Exactly solvable pieces for the mixed-spin (3/2, 1/2) Heisenberg model on the stacked triakis triangular lattice, J = (1, −1/2, 1/2, 2/3)

Spins 3/2 (A sites) and 1/2 (B sites) sit on the infinite stacked triakis triangular lattice (identical layers directly above each other). Its 3D cell has three sites (A, B1, B2), and A(1,0,0) is A shifted by (1,0,0) cells. Each cell's twelve bonds form four symmetry classes:
class 1, J₁ = 1: A–A(1,0,0), A–A(0,1,0), A–A(1,−1,0) (in a layer, making sheets)
class 2, J₂ = −1/2: A–B1, A–B1(1,0,0), A–B1(0,1,0), A–B2, A–B2(−1,0,0), A–B2(0,−1,0) (in a layer, making sheets)
class 3, J₃ = 1/2: A–A(0,0,1) (between layers, making chains)
class 4, J₄ = 2/3: B1–B1(0,0,1), B2–B2(0,0,1) (between layers, making chains)
H = Σ J Sᵢ·Sⱼ counts each bond once, with ħ = 1. Bound the ground-state energy per site, e.

Decimal bounds are rounded outwards (lower ones down, upper ones up). Gaps and percentages come from the printed numbers.

Let cₖ be the mean of ⟨S·S⟩ over class k. The classes have 1, 2, 1/3 and 2/3 bonds per site, so e = c₁ − c₂ + (1/6)c₃ + (4/9)c₄. An operator inequality on a small piece, averaged over its symmetry copies, constrains c₁, c₂, c₃ and c₄ in any state. Minimizing e under such constraints gives a lower bound. A piece's sites are numbered as listed, and a sum of spins shares its letter with its quantum number.

Single bonds allow −15/4 ≤ c₁, c₃ ≤ 9/4 for spins 3/2 and 3/2, −5/4 ≤ c₂ ≤ 3/4 for spins 1/2 and 3/2 and −3/4 ≤ c₄ ≤ 1/4 for spins 1/2 and 1/2, so e ≥ −131/24, with the optimum c = (−15/4, 3/4, −15/4, −3/4).

Stars.
(a) On the two-arm star {B1, B1(0,0,1), B1(0,0,−1)}, K = S₂+S₃ and T = S₁+K give S₁·K = (1/2)T(T+1) − (1/2)K(K+1) − 3/8, with minimum −1 at (K, T) = (1, 1/2) (next 0 at (0, 1/2), then 1/2 at (1, 3/2)). Its two bonds of class 4 give 2c₄ ≥ −1, which the last optimum's −3/2 violates.
(b) On the six-arm star {A, A(1,0,0), A(−1,0,0), A(0,1,0), A(0,−1,0), A(1,−1,0), A(−1,1,0)}, K = S₂+…+S₇ and T = S₁+K give S₁·K = (1/2)T(T+1) − (1/2)K(K+1) − 15/8, with minimum −15 at (K, T) = (9, 15/2) (next −27/2 at (8, 13/2), then −12 at (7, 11/2)). Its six bonds of class 1 give 6c₁ ≥ −15, which the last optimum's −45/2 violates.
(c) On the eight-arm star {A, A(1,0,0), A(−1,0,0), A(0,1,0), A(0,−1,0), A(0,0,1), A(0,0,−1), A(1,−1,0), A(−1,1,0)}, K = S₂+…+S₉ and T = S₁+K give S₁·K = (1/2)T(T+1) − (1/2)K(K+1) − 15/8, with minimum −39/2 at (K, T) = (12, 21/2) (next −18 at (11, 19/2), then −33/2 at (10, 17/2)). Its bonds 1–2, 1–3, 1–4, 1–5, 1–8, 1–9 (class 1) and 1–6, 1–7 (class 3) give 6c₁ + 2c₃ ≥ −39/2, which the last optimum's −30 violates.
By c₂ ≤ 3/4, (a), (b) and (c), e = (−c₂) + (2/9)(2c₄) + (1/12)(6c₁) + (1/12)(6c₁ + 2c₃) ≥ −3/4 − 2/9 − 5/4 − 13/8 = −277/72, now at c = (−5/2, 3/4, −9/4, −1/2).

Simplices.
(d) On the triangle {A, A(1,0,0), A(0,1,0)}, T = S₁+S₂+S₃ gives S₁·S₂ + S₁·S₃ + S₂·S₃ = (1/2)T(T+1) − 45/8, with minimum −21/4 at T = 1/2 (next −15/4 at 3/2, then −5/4 at 5/2). Its three bonds of class 1 give 3c₁ ≥ −21/4, which the last optimum's −15/2 violates.
The new optimum also rests on a piece of an earlier kind.
(e) On the two-arm star {A, A(0,0,1), A(0,0,−1)}, K = S₂+S₃ and T = S₁+K give S₁·K = (1/2)T(T+1) − (1/2)K(K+1) − 15/8, with minimum −6 at (K, T) = (3, 3/2) (next −9/2 at (2, 1/2), then −7/2 at (3, 5/2)). Its two bonds of class 3 give 2c₃ ≥ −6, which the last optimum's −9/2 satisfies.
By c₂ ≤ 3/4, (e), (a) and (d), e = (−c₂) + (1/12)(2c₃) + (2/9)(2c₄) + (1/3)(3c₁) ≥ −3/4 − 1/2 − 2/9 − 7/4 = −29/9, now at c = (−7/4, 3/4, −3, −1/2).

Complete multipartite pieces gain nothing, as c = (−7/4, 3/4, −3, −1/2) still satisfies all 8 inequalities kept for these pieces, which aren't listed here.

Pieces with weighted inner bonds.
(f) On the tetrahedron {B1, A, A(−1,0,0), A(0,−1,0)}, K = S₂+S₃+S₄ and T = S₁+K give −3S₁·K + S₂·S₃ + S₂·S₄ + S₃·S₄ = −(3/2)T(T+1) + 2K(K+1) − 9/2, with minimum −6 at (K, T) = (1/2, 1) and (3/2, 2) (next −5 at (5/2, 3), then −3 at (1/2, 0) and (7/2, 4)). Its bonds 2–3, 2–4, 3–4 (class 1) and 1–2, 1–3, 1–4 (class 2), counted with their weights, give 3c₁ − 9c₂ ≥ −6, which the last optimum's −12 violates.
(g) On the 9-site piece {A, A(0,0,1), A(0,0,−1), A(1,0,0), A(0,1,0), A(−1,0,0), A(−1,1,0), A(0,−1,0), A(1,−1,0)}, K = S₄+S₅, L = S₆+S₇, M = S₈+S₉, N = S₂+S₃+K+L+M and T = S₁+N give 4S₁·N + 3S₈·S₉ + 3S₆·S₇ + 3S₄·S₅ = 2T(T+1) − 2N(N+1) + (3/2)M(M+1) + (3/2)L(L+1) + (3/2)K(K+1) − 165/4, with minimum −267/4 at (K, L, M, N, T) = (1, 1, 1, 6, 9/2), (1, 1, 2, 7, 11/2), (1, 2, 2, 8, 13/2) and (2, 2, 2, 9, 15/2) (next −255/4), up to swapping like groups of sites. Its nine class-1 and two class-3 bonds, counted with their weights, give 33c₁ + 8c₃ ≥ −267/4, which the last optimum's −327/4 violates.
By (e), (a), (f) and (g), e = (1/396)(2c₃) + (2/9)(2c₄) + (1/9)(3c₁ − 9c₂) + (2/99)(33c₁ + 8c₃) ≥ −1/66 − 2/9 − 2/3 − 89/66 = −223/99, now at c = (−57/44, 31/132, −3, −1/2).

Trial states give upper bounds.
Point the spins in a plane, with A at 0°, B1 at 45°, B2 at 315°, and turn them by 135°, 270° and 180° per cell along the three axes. Then c₁ = (3/4)cos 90° + (3/2)cos 135°, c₂ = (1/2)cos 45° + (1/4)cos 180°, c₃ = (9/4)cos 180° and c₄ = (1/4)cos 180°, so e ≤ −1.6503.
Put the whole cell up, reversing with each step along the second or third axis. Then 2 of 3, 2 of 6, 1 of 1 and 2 of 2 bonds are antiparallel, so c = (−3/4, 1/4, −9/4, −1/4) and e ≤ −107/72 < −1.4861.
On each antiparallel bond of class 1, 3 or 4, with i up and j down, now apply exp(−2iθ SˣᵢSʸⱼ), and write s = sin θ, u = cos θ. These gates commute, and a partner of spin S shortens a site's mean spin by u^(2S). Summing 2S over a site's partners gives m = 18 (A) and 2 (B1, B2). With g = uᵐ⁻¹, a gated bond's ⟨S·S⟩ is multiplied by gᵢgⱼ + s(gᵢ + gⱼ), and any other's by u^(2S) for each partner that its ends don't share:
  c₁ = (3/4)u²⁴ − (3/2)u³⁴ − 3su¹⁷
  c₂ = (1/4)u²⁰
  c₃ = −(9/4)u³⁴ − (9/2)su¹⁷
  c₄ = −(1/4)u² − (1/2)su
At s = 0.07, c ≈ (−0.87417, 0.23802, −2.37186, −0.28369) and e ≤ −1.6335.

Each row keeps the pieces above it, except in the last column. Gaps run from the exact fractions above to the −1.6503 of the coplanar state, relative to its magnitude.
pieces added | inequalities kept for these pieces (the strongest for each left side) | e ≥ | gap | e ≥ from these and single bonds
single bonds | 8 | −5.4584 | 231% | −5.4584
stars | 22 | −3.8473 | 133% | −3.8473
simplices | 3 | −3.2223 | 95% | −3.4584
complete multipartite pieces | 8 | −3.2223 | 95% | −4.5834
pieces with weighted inner bonds | 141 | −2.2526 | 36% | −2.3646
The last column also rests on:
  4c₁ ≥ −12, from equal weights on the square {A, A(1,0,0), A(0,1,0), A(1,−1,0)} (opposite corners first)
  2c₁ + 2c₃ ≥ −12, from equal weights on the square {A, A(1,0,1), A(1,0,0), A(0,0,1)} (opposite corners first)
  3c₁ − 15c₂ ≥ −15/2, from weights 1 (2–3, 2–4, 3–4) and −5 (1–2, 1–3, 1–4) on the tetrahedron {B1, A, A(−1,0,0), A(0,−1,0)}
  for simplices, e = (−c₂) + (1/6)c₃ + (4/9)c₄ + (1/3)(3c₁) ≥ −3/4 − 5/8 − 1/3 − 7/4 = −83/24
  for complete multipartite pieces, e = (−c₂) + (4/9)c₄ + (5/24)(4c₁) + (1/12)(2c₁ + 2c₃) ≥ −3/4 − 1/3 − 5/2 − 1 = −55/12
  for pieces with weighted inner bonds, e = (4/9)c₄ + (3/32)(3c₁ − 9c₂) + (1/96)(3c₁ − 15c₂) + (1/48)(33c₁ + 8c₃) ≥ −1/3 − 9/16 − 5/64 − 89/64 = −227/96
Of the inequalities kept in all rows together, 164 aren't printed above, as no bound in the table needs them.

So −2.2526 ≤ e ≤ −1.6503. The coplanar state, with c ≈ (−1.06066, 0.10355, −2.25, −0.25), leaves slack 1.5000 in (e), 0.5000 in (a), 1.8861 in (f) and 13.7482 in (g). Multiplied by 1/396, 2/9, 1/9 and 2/99, that is 1%, 18%, 35% and 46% of the gap of 0.6023. With e ≤ −1.6503, single bonds and the lettered inequalities force −1.750 ≤ c₁ ≤ −0.392; −0.510 ≤ c₂ ≤ 0.536; c₃ ≥ −3.000; c₄ ≥ −0.500.